Free energy of the spin-½ XY antiferromagnet on the simple cubic lattice at T = 4

The infinite simple cubic lattice has a site at each integer (x,y,z). Bonds join sites that differ by (1,0,0), (0,1,0) or (0,0,1). Each site has Pauli matrices X, Y, Z, and H is the sum of XᵢXⱼ + YᵢYⱼ over bonds. Bound f = −T ln tr e^(−H/T) per site.

Bounds are rounded outwards (lower ones down, upper ones up). Gaps and their scale Δ come from the printed numbers, and Δ is rounded up.

Cover the lattice with copies of a tile of N sites. The product of their Gibbs states gives Nf ≤ −T ln tr e^(−H_tile/T) + ⟨cut bonds⟩ (Gibbs–Bogoliubov). For a lower bound, put bonds related by H's symmetries in one class, and divide each coupling in the tile by the share of its class that the tiles keep. H is then the mean of that tiling's symmetric images, and as f is concave in H, Nf is at least the scaled tile's free energy.

The tile 1 = (0,0,0), 2 = (0,0,1), repeated by (1,0,0), (0,1,0) and (0,0,2), has these levels, with Sᶻ = ΣZᵢ/2.
Sᶻ = 0: on ↑↓, ↓↑, [0, 2; 2, 0] gives −2, 2
Sᶻ = ±1: 0
The trace is e^(1/2) + 2 + e^(−1/2) ≈ 4.2553, and the cut bonds average zero, so f ≤ −2.8963. Scaling 1–2 by 6 makes the trace e^(3) + 2 + e^(−3) ≈ 22.135, so f ≥ −6.1944.

The tile 1 = (0,0,−1), 2 = (0,0,0), 3 = (0,0,1), repeated by (1,0,0), (0,1,0) and (0,0,3), has these levels.
Sᶻ = ±1/2: on ↑↑↓, ↑↓↑, ↓↑↑, [0, 2, 0; 2, 0, 2; 0, 2, 0] gives −2√2, 0, 2√2
Sᶻ = ±3/2: 0
The trace is 2e^(0.7071) + 4 + 2e^(−0.707) ≈ 9.042, so f ≤ −2.9358. Scaling 1–2, 2–3 by 9/2 makes the trace 2e^(3.182) + 4 + 2e^(−3.18) ≈ 52.27, so f ≥ −5.2753.

The tile 1 = (0,−1,−1), 2 = (0,0,−1), 3 = (0,−1,0), 4 = (0,0,0), repeated by (1,0,0), (0,2,0) and (0,0,2), has these levels.
Sᶻ = 0: on ↑↑↓↓, ↑↓↑↓, ↑↓↓↑, ↓↑↑↓, ↓↑↓↑, ↓↓↑↑, [0, 0, 2, 2, 0, 0; 0, 0, 2, 2, 0, 0; 2, 2, 0, 0, 2, 2; 2, 2, 0, 0, 2, 2; 0, 0, 2, 2, 0, 0; 0, 0, 2, 2, 0, 0] gives −4√2, 0 (×4), 4√2
Sᶻ = ±1: on ↑↑↑↓, ↑↑↓↑, ↑↓↑↑, ↓↑↑↑, [0, 2, 2, 0; 2, 0, 0, 2; 2, 0, 0, 2; 0, 2, 2, 0] gives −4, 0 (×2), 4
Sᶻ = ±2: 0
The trace is e^(1.414) + 2e^(1) + 10 + 2e^(−1) + e^(−1.41) ≈ 20.53, so f ≤ −3.0218. Scaling 1–2, 1–3, 2–4, 3–4 by 3 makes the trace e^(4.24264) + 2e^(3) + 10 + 2e^(−3) + e^(−4.24) ≈ 119.88, so f ≥ −4.7865.

The tile 1 = (0,−1,−1), 2 = (0,0,−1), 3 = (0,−1,0), 4 = (0,0,0), 5 = (0,−1,1), 6 = (0,0,1), repeated by (1,0,0), (0,2,0) and (0,0,3), has these levels.
Sᶻ = 0: −9.069, −2 − 2√2, −4.301, −2√3 (×2), −3.354, −2 (×2), 2 − 2√2, −0.122, 0.122, −2 + 2√2, 2 (×2), 3.354, 2√3 (×2), 4.301, 2 + 2√2, 9.069
Sᶻ = ±1: the characteristic polynomial has the factor E⁴ − 72E² + 640, and the levels are −7.849, −2√6, −3.223, −2√2 (×2), 0 (×5), 2√2 (×2), 3.223, 2√6, 7.849
Sᶻ = ±2: on ↑↑↑↑↑↓, ↑↑↑↑↓↑, ↑↑↑↓↑↑, ↑↑↓↑↑↑, ↑↓↑↑↑↑, ↓↑↑↑↑↑, [0, 2, 2, 0, 0, 0; 2, 0, 0, 2, 0, 0; 2, 0, 0, 2, 2, 0; 0, 2, 2, 0, 0, 2; 0, 0, 2, 0, 0, 2; 0, 0, 0, 2, 2, 0] gives −2 − 2√2, −2, 2 − 2√2, −2 + 2√2, 2, 2 + 2√2
Sᶻ = ±3: 0
With them unrounded, the trace is e^(2.27) + 2e^(1.96) + 2e^(1.22) + 3e^(1.21) + e^(1.08) + … ≈ 98.81, so f ≤ −3.0621. Scaling 1–2, 1–3, 2–4, 3–4, 3–5, 4–6, 5–6 by 18/7 makes the trace e^(5.83) + 2e^(5.05) + 2e^(3.15) + 3e^(3.10) + e^(2.76) + … ≈ 886.2, so f ≥ −4.5247.

These are the bounds from the most compact tiles found, with times that leave out that search.
N | bonds kept | f ≥ | f ≤ | time
2 | 1 of 6 | −6.1944 | −2.8963 | 0.01 s
3 | 2 of 9 | −5.2753 | −2.9358 | <0.01 s
4 | 4 of 12 | −4.7865 | −3.0218 | 0.01 s
6 | 7 of 18 | −4.5247 | −3.0621 | 0.02 s
7 | 9 of 21 | −4.4045 | −3.0922 | 0.03 s
8 | 12 of 24 | −4.2646 | −3.1509 | 0.04 s
11 | 17 of 33 | −4.1963 | −3.1593 | 0.7 s
12 | 20 of 36 | −4.1287 | −3.1927 | 2 s

Now order the sites by z, then y, then x. Give each a shield, a few earlier sites, and let h be its bonds to earlier sites. By strong subadditivity, f is at least the mean over sites of ⟨h⟩ − T[S(site and shield) − S(shield)]. Each term alone is at least −T ln λmax(R), where R is e^(−h/T) traced over the site.
(0,0,0) has the earlier neighbours (−1,0,0), (0,−1,0), (0,0,−1), and R has eigenvalues 2.128 (×4), 2.399 (×2), 2.942 (×2). Its shield then grows by (1,−1,0), (0,1,−1), (1,0,−1).
So −4 ln(2.942) gives f ≥ −4.32. The Markov entropy decomposition instead minimizes that mean over density matrices that agree wherever their images under H's symmetries overlap, with shields grown to k sites. Its gap to the best tiling's f ≤ −3.1927 is given relative to Δ = 0.986, the most that the best lower bound lets f lie below −T ln 2.
k | unknown averages | f ≥ | gap/Δ | time
3 | 9 | −4.0938 | 91% | 0.07 s
4 | 53 | −3.8356 | 65% | 0.4 s
5 | 213 | −3.7958 | 61% | 3 s
6 | 744 | −3.7585 | 57% | 13 s

These are some uncertified averages in the density matrices that attain those bounds, with a dash where none of them holds the sites.
average | k = 3 | k = 4 | k = 6
⟨XX⟩ on (0,0,0), (1,0,0) | −0.402 | −0.388 | −0.367
⟨XX⟩ on (0,0,0), (1,−1,0) | 0.567 | 0.379 | 0.329
⟨XX⟩ on (−1,0,0), (1,−1,0) | – | −0.518 | −0.441
⟨XX⟩ on (0,0,−1), (1,−1,0) | – | −0.518 | −0.459

With translations as the only lattice symmetry, k = 5 gives −3.8689. For comparison, the high-temperature series −T ln 2 − 3T⁻¹ − (1/2)T⁻³ is no bound. It is set beside the bounds on f here.
T | k = 5 ≥ | tiles ≤ | series
16 | −11.287 | −11.194 | −11.278
8 | −5.977 | −5.753 | −5.921
4 | −3.796 | −3.192 | −3.530
2 | −3.377 | −2.215 | −2.949
1 | −3.425 | −2.002 | −4.193